A sum of squares for a multi-spin Ising model in a transverse field on a star with three arms

Each site has a spin ½ with Pauli matrices X, Y, Z, and a string is a product of these. Enclose the lowest eigenvalue E₀ of
  (a) H = Z₁Z₃Z₄ + Z₁Z₂Z₃ + Z₁Z₂Z₄ − 5X₁ − 2X₂ − 2X₃ − 2X₄
  (b) H = −Z₁Z₃Z₄ − Z₁Z₂Z₃ − Z₁Z₂Z₄ − 2X₁ − X₂ − X₃ − X₄

Bounds are rounded outwards (lower ones down, upper ones up). Unless stated otherwise, percentages come from the rounded numbers as printed.

(a) Giving each term its own lowest eigenvalue, E₀ ≥ −14. The aim is to write the energy as a constant plus squares A†A, whose means cannot be negative. H is unchanged by the site permutations (2 3 4) and (2 3). Average the ground state over the group that these generate, and write ≃ between operators that then have equal means. Then H ≃ 3Z₁Z₂Z₃ − 5X₁ − 6X₂. In A†A, two strings with real coefficients leave a cross term only if they commute, and a relative factor i reverses that. Take
  A₁ = 2 + 6Z₁Z₃Z₄ + 9Z₁Z₂Z₃ − 3Z₁ + 2iY₁ − 8iZ₁Y₂Z₃ − 5iY₁Z₃Z₄ + Z₃Z₄
    A₁†A₁ = 224 + 18Z₁Z₃Z₄ + 36Z₁Z₂Z₃ − 52Z₃Z₄ + 108Z₂Z₄ + 54X₁Z₃Z₄ − 72X₁ − 54Z₂Z₃ + 36X₁Z₂Z₃ − 144X₂ − 90X₁Z₂Z₄ + 18Z₁Z₂Z₄ ≃ 224 + 72Z₁Z₂Z₃ + 2Z₂Z₃ − 72X₁ − 144X₂
Let W = A₁†A₁, and compare it with the energy term by term:
operator | coefficient in W | in 24H
Z₁Z₂Z₃ | 72 | 72
X₁ | −72 | −120
X₂ | −144 | −144
Z₂Z₃ | 2 | 0
1 | 224 | 0
So 24H ≃ W − 224 − 48X₁ − 2Z₂Z₃. As ⟨W⟩ ≥ 0 and no string's mean exceeds 1 in size, E₀ ≥ (−224 − 48 − 2)/24 = −137/12 ≥ −11.4167.

For an upper bound, take these blocks side by side (unnormalized, with Z = 1 on ↑):
  6|↑↑↑⟩ + 7|↑↑↓⟩ + 7|↑↓↑⟩ + 6|↑↓↓⟩ + 7|↓↑↑⟩ + 6|↓↑↓⟩ + 6|↓↓↑⟩ + 7|↓↓↓⟩ on sites 1, 2 and 4, with ⟨X₁⟩ = ⟨X₂⟩ = ⟨X₄⟩ = 84/85, ⟨Z₁Z₂⟩ = ⟨Z₁Z₄⟩ = 0, ⟨Z₁Z₂Z₄⟩ = −13/85
  |↑⟩ + |↓⟩ on site 3, with ⟨X₃⟩ = 1, ⟨Z₃⟩ = 0
A term's mean is the product of its parts' means in the blocks. This gives ⟨H⟩ = −13/85 − 5·(84/85) − 2·(84/85) − 2 − 2·(84/85) = −939/85 ≤ −11.0470.

Hence −11.4167 ≤ E₀ ≤ −11.0470, a gap of 3.3% of the trial energy's depth below the spectrum's mean (at 0). Numerically (uncertified) E₀ ≈ −11.1699, so the lower bound has 67% of the slack.

(b) Term by term, E₀ ≥ −8. Average as before. Then H ≃ −3Z₁Z₂Z₃ − 2X₁ − 3X₂. Take
  A₁ = 10Z₁Z₂Z₄ − 5X₂ − iY₁ − 11iZ₁Y₂Z₄ − iZ₁Z₃Y₄ − 2Z₃Z₄
    A₁†A₁ = 252 − 20X₁Z₂Z₄ − 220X₂ − 20Z₂Z₃X₄ − 40Z₁Z₂Z₃ − 110Z₁Z₂Z₄ + 20X₂Z₃Z₄ + 4Z₁X₄ ≃ 252 − 20X₁Z₂Z₃ − 220X₂ − 150Z₁Z₂Z₃ + 4Z₁X₂
  A₂ = 3Z₁Z₃Z₄ − X₁ − 3iY₁Z₃Z₄ − Z₂Z₃
    A₂†A₂ = 20 − 18X₁ − 6Z₁Z₂Z₄ − 6Z₁Z₃Z₄ + 2X₁Z₂Z₃ ≃ 20 − 18X₁ − 12Z₁Z₂Z₃ + 2X₁Z₂Z₃
Let W = A₁†A₁ + 10A₂†A₂:
operator | in W | in 90H
Z₁Z₂Z₃ | −150 + 10·(−12) = −270 | −270
X₁ | 10·(−18) = −180 | −180
X₂ | −220 | −270
X₁Z₂Z₃ | −20 + 10·2 = 0 | 0
Z₁X₂ | 4 | 0
1 | 252 + 10·20 = 452 | 0
So 90H ≃ W − 452 − 50X₂ − 4Z₁X₂. Thus E₀ ≥ (−452 − 50 − 4)/90 = −253/45 ≥ −5.6223.

For an upper bound, start from the state with X₁ = X₂ = X₃ = X₄ = 1. With c = cos θ and s = sin θ, U = exp(iθG/2) has U†PU = cP + i·sPG if P anticommutes with G. Apply U in turn for
  G = Z₁Y₂Z₄, c₁ = 24/25, s₁ = 7/25
  G = Z₁Y₃Z₄, c₂ = 24/25, s₂ = 7/25
  G = Z₁Y₂Z₃, c₃ = 40/41, s₃ = 9/41
Only products of the fixed strings have nonzero means in the starting state, so ⟨Z₁Z₃Z₄⟩ = s₂ = 7/25, ⟨Z₁Z₂Z₃⟩ = c₁s₃ = 216/1025, ⟨Z₁Z₂Z₄⟩ = s₁c₃ = 56/205, ⟨X₁⟩ = c₁c₂c₃ = 4608/5125, ⟨X₂⟩ = c₁c₃ = 192/205, ⟨X₃⟩ = c₂c₃ = 192/205, ⟨X₄⟩ = c₁c₂ = 576/625. This gives ⟨H⟩ = −7/25 − 216/1025 − 56/205 − 2·(4608/5125) − 192/205 − 192/205 − 576/625 ≤ −5.3569.

Hence −5.6223 ≤ E₀ ≤ −5.3569, a gap of 5.0% of the trial energy's depth below the spectrum's mean (at 0). Numerically E₀ ≈ −5.4089, so the lower bound has 80% of the slack. Of the unrounded lower bound's slack in the ground state, in shares rounded to add up, the squares in turn hold 27%, 30%, and the leftover terms 43%.